Squares of differential operators for a quartic dispersion

(a) On the line, with p = −i d/dx, let H = p⁴ + 6px²p − 3p² + (1/2)x⁴ + 4x². Enclose E₀, the infimum of ⟨H⟩.
(b) As in (a), with H = p⁴ + 6px²p − 3p² + 4x⁴ + 4x².
(c) As in (a), with H = p⁴ + 6px²p − 3p² + 6x⁴ + 4x².

Bounds are rounded outwards (lower ones down, upper ones up). Gaps and percentages come from the rounded numbers as printed.

(a) H is real, so take ψ real. Products are reduced by parts: ∫fψψ′ = −½∫f′ψ², ∫fψ′ψ″ = −½∫f′ψ′² and ∫fψψ″ = ∫(½f″ψ² − fψ′²).

The squares
  ‖ψ″ − (11/16)x²ψ + (29/16)ψ‖² = ⟨p⁴ + (11/8)px²p − (29/8)p² + (121/256)x⁴ − (319/128)x² + 489/256⟩
  (7/256)‖x²ψ − (1/7)ψ‖² = ⟨(7/256)x⁴ − (1/128)x² + 1/1792⟩
  (37/8)‖xψ′‖² = ⟨(37/8)px²p⟩
  (5/8)‖ψ′ + (16/5)xψ‖² = ⟨(5/8)p² + (32/5)x² − 2⟩
  (1/10)‖xψ‖² = ⟨(1/10)x²⟩
add up to ⟨H − 5/56⟩, so E₀ ≥ 5/56 > 0.08.

Mixing xψ′ into the squares does better:
  ‖ψ″ + (11/16)x²ψ + (43/16)xψ′ + (15/8)ψ‖² = ⟨p⁴ + (1497/256)px²p − (103/16)p² + (121/256)x⁴ − (759/256)x² − 19/128⟩
  (7/256)‖x²ψ + xψ′ − (10/7)ψ‖² = ⟨(7/256)px²p + (7/256)x⁴ − (41/256)x² + 85/896⟩
  (1/8)‖xψ′ + (1/2)ψ‖² = ⟨(1/8)px²p − 1/32⟩
  (55/16)‖ψ′ + (79/55)xψ‖² = ⟨(55/16)p² + (6241/880)x² − 79/16⟩
  (29/880)‖xψ‖² = ⟨(29/880)x²⟩
These add up to ⟨H − 1125/224⟩, so E₀ ≥ 1125/224 > 5.02.

The state e^(−3x²/4) has ⟨p⁴⟩ = 27/16, ⟨px²p⟩ = 3/4, ⟨p²⟩ = 3/4, ⟨x⁴⟩ = 1/3 and ⟨x²⟩ = 1/3, so E₀ ≤ 27/16 + 9/2 − 9/4 + 1/6 + 4/3 = 87/16 < 5.44.

So 5.02 ≤ E₀ ≤ 5.44, a gap of 9.3% of the height above the least value of H's Weyl symbol (4.52). Numerically (uncertified) E₀ ≈ 5.271. On the same scale the lower bounds 0.08 and 5.02 miss it by 115% and 5.6%, and the upper by 3.7%.

(b) The squares
  ‖ψ″ − 2x²ψ + 2ψ‖² = ⟨p⁴ + 4px²p − 4p² + 4x⁴ − 8x²⟩
  2‖xψ′‖² = ⟨2px²p⟩
  ‖ψ′ + (10/3)xψ‖² = ⟨p² + (100/9)x² − 10/3⟩
  (8/9)‖xψ‖² = ⟨(8/9)x²⟩
add up to ⟨H − 10/3⟩, so E₀ ≥ 10/3 > 3.333.

Mixing xψ′ into the squares does better:
  ‖ψ″ + 2x²ψ + (63/20)xψ′ + 2ψ‖² = ⟨p⁴ + (2369/400)px²p − (143/20)p² + 4x⁴ − (109/10)x² + 17/10⟩
  (31/400)‖xψ′ + (20/31)ψ‖² = ⟨(31/400)px²p − 11/620⟩
  (83/20)‖ψ′ + (157/83)xψ‖² = ⟨(83/20)p² + (24649/1660)x² − 157/20⟩
  (17/332)‖xψ‖² = ⟨(17/332)x²⟩
These add up to ⟨H − 956/155⟩, so E₀ ≥ 956/155 > 6.167.

The state e^(−x²) has ⟨p⁴⟩ = 3, ⟨px²p⟩ = 3/4, ⟨p²⟩ = 1, ⟨x⁴⟩ = 3/16 and ⟨x²⟩ = 1/4, so E₀ ≤ 3 + 9/2 − 3 + 3/4 + 1 = 25/4 = 6.25.

So 6.167 ≤ E₀ ≤ 6.250, a gap of 1.5% of the height above the least value of H's Weyl symbol (5.48). Numerically (uncertified) E₀ ≈ 6.2273. On the same scale the lower bounds 3.333 and 6.167 miss it by 53% and 1.1%, and the upper by 0.41%.

(c) The squares
  ‖ψ″ − (12/5)x²ψ + (21/10)ψ‖² = ⟨p⁴ + (24/5)px²p − (21/5)p² + (144/25)x⁴ − (252/25)x² − 39/100⟩
  (6/25)‖x²ψ − (1/4)ψ‖² = ⟨(6/25)x⁴ − (3/25)x² + 3/200⟩
  (6/5)‖xψ′‖² = ⟨(6/5)px²p⟩
  (6/5)‖ψ′ + (41/12)xψ‖² = ⟨(6/5)p² + (1681/120)x² − 41/10⟩
  (23/120)‖xψ‖² = ⟨(23/120)x²⟩
add up to ⟨H − 179/40⟩, so E₀ ≥ 179/40 = 4.475.

The state e^(−x²) has ⟨p⁴⟩ = 3, ⟨px²p⟩ = 3/4, ⟨p²⟩ = 1, ⟨x⁴⟩ = 3/16 and ⟨x²⟩ = 1/4, so E₀ ≤ 3 + 9/2 − 3 + 9/8 + 1 = 53/8 = 6.625.

So 4.475 ≤ E₀ ≤ 6.625, a gap of 37% of the height above the least value of H's Weyl symbol (5.87). Numerically (uncertified) E₀ ≈ 6.6216. On the same scale the lower bound misses it by 37%, and the upper by 0.058%.